Necessary and sufficient conditions for the well (e^(−r) + 8e^(−10r))/r to bind

In the continuum in three dimensions, H = −∇² − g v(r) (ħ = 1, mass ½), with v(r) = (e^(−r) + 8e^(−10r))/r. For angular momenta ℓ = 0, 1, 2, 3, 5, 6 and 15, bound the coupling at which the first bound state appears.

Bounds and their coefficients are rounded outwards (lower bounds down, sufficient couplings up). The table of lower bounds and the errors come from the printed numbers.

With t = ln r and λ = ℓ + ½, a sector binds exactly when some w(t), which stands for √r times the radial function, has ∫(w′² + λ²w²) dt < g∫q w² dt, where q = r²v. Hölder's inequality and the sharp Sobolev inequality on the line then require g^p I(p) ≥ C(2λ)^(2p−1), with I(p) = ∫q^p dt and C = p^p Γ(p)²/((p − 1)^(p−1) Γ(2p)) (Glaser–Martin–Grosse–Thirring). p = 1 is Bargmann's condition.

I(1) = ∫ e^(−r) + 8e^(−10r) dr = 9/5 = 1.8, so g ≥ 10λ/9
I(5/4) = ∫ r^(1/4) (e^(−r) + 8e^(−10r))^(5/4) dr ≈ 1.30751, so g ≥ 2.0806λ^(6/5)
I(3/2) = ∫ √r (e^(−r) + 8e^(−10r))^(3/2) dr ≈ 0.965689, so g ≥ 2.6139λ^(4/3)
I(2) = ∫ r(e^(−r) + 8e^(−10r))² dr = 6561/12100 ≈ 0.542231, so g ≥ 3.1362λ^(3/2)
I(3) = ∫ r²(e^(−r) + 8e^(−10r))³ dr = 31083/171500 ≈ 0.181242, so g ≥ 3.4121λ^(5/3)
I(4) = ∫ r³(e^(−r) + 8e^(−10r))⁴ dr ≈ 0.0629009, so g ≥ 3.4262λ^(7/4)
I(6) = ∫ r⁵(e^(−r) + 8e^(−10r))⁶ dr ≈ 0.00799021, so g ≥ 3.3368λ^(11/6)
p → ∞ is Hardy's bound. q peaks at r ≈ 0.137, where dq/dr = (1 − r)e^(−r) + (8 − 80r)e^(−10r) vanishes, and q ≤ 0.39797 gives g ≥ 2.5127λ².

The resulting lower bounds on g are:
ℓ | p = 1 | 5/4 | 3/2 | 2 | 3 | 4 | 6 | ∞
0 | 0.555 | 0.905 | 1.037 | 1.108 | 1.074 | 1.01 | 0.936 | 0.628
1 | 1.66 | 3.38 | 4.48 | 5.76 | 6.70 | 6.96 | 7.01 | 5.65
2 | 2.77 | 6.24 | 8.86 | 12.3 | 15.7 | 17.0 | 17.90 | 15.7
3 | 3.88 | 9.35 | 13.8 | 20.5 | 27.5 | 30.6 | 33.1 | 30.7
5 | 6.11 | 16.0 | 25.3 | 40.4 | 58.4 | 67.6 | 75.9 | 76.0
6 | 7.22 | 19.6 | 31.7 | 51.9 | 77.2 | 90.6 | 103 | 106.1
15 | 17.2 | 55.7 | 101 | 191 | 328 | 414 | 507 | 603

As v never rises, the s wave also needs √g ∫√v dr ≥ π/2 (Calogero–Cohn), and ∫√v dr ≈ 3.83200 gives g ≥ 0.16.

Any trial w gives a sufficient coupling, the left side's integral over the right's. Calogero's has a kink at r = R, and the Sobolev optimizers are smooth.
ℓ = 0: √min(r/R, R/r) with R = 0.2 gives 1/0.64798, or 1.55. sech(ln(r/0.25)/2) gives (4/3)/1.17483, or 1.1350.
ℓ = 1: min(r/R, R/r)^(3/2) with R = 0.14 gives 3/0.25203, or 11.91. sech⁵(3 ln(r/0.25)/10) gives (512/77)/0.923189, or 7.203.
ℓ = 2: min(r/R, R/r)^(5/2) with R = 0.14 gives 5/0.15557, or 32.2. sech⁸(5 ln(r/0.21)/16) gives (32768/2431)/0.724355, or 18.61.
ℓ = 3: min(r/R, R/r)^(7/2) with R = 0.14 gives 7/0.11226, or 62.4. sech⁸(7 ln(r/0.16)/16) gives (229376/12155)/0.534782, or 35.29.
ℓ = 5: min(r/R, R/r)^(11/2) with R = 0.14 gives 11/0.071957, or 152.9. sech⁸(11 ln(r/0.14)/16) gives (32768/1105)/0.353750, or 83.83.
ℓ = 6: min(r/R, R/r)^(13/2) with R = 0.14 gives 13/0.060977, or 214. sech⁸(13 ln(r/0.14)/16) gives (32768/935)/0.302399, or 115.90.
ℓ = 15: min(r/R, R/r)^(31/2) with R = 0.14 gives 31/0.025653, or 1209. sech⁸(31 ln(r/0.14)/16) gives (1015808/12155)/0.129954, or 644.

A validated node count gives the true thresholds, and relative errors are measured from the middle of its interval. The table has them for the better upper bound and for the best finite p above. Its last columns share out the latter's loss, unless that is negligible, between the two inequalities, in the true state (uncertified).
ℓ | between | upper bound's error | p | its error | Hölder's share | Sobolev's
0 | 1.12846 and 1.12847 | 0.58% | 2 | 1.8% | 78% | 22%
1 | 7.1632 and 7.1633 | 0.55% | 6 | 2.1% | 81% | 19%
2 | 18.474 and 18.475 | 0.73% | 6 | 3.1% | 54% | 46%
3 | 35.032 and 35.033 | 0.74% | 6 | 5.5% | 52% | 48%
5 | 83.404 and 83.405 | 0.51% | 6 | 9.0% | 71% | 29%
6 | 115.099 and 115.100 | 0.70% | 6 | 11% | 74% | 26%
15 | 625.9 and 626.0 | 2.9% | 6 | 19% | 70% | 30%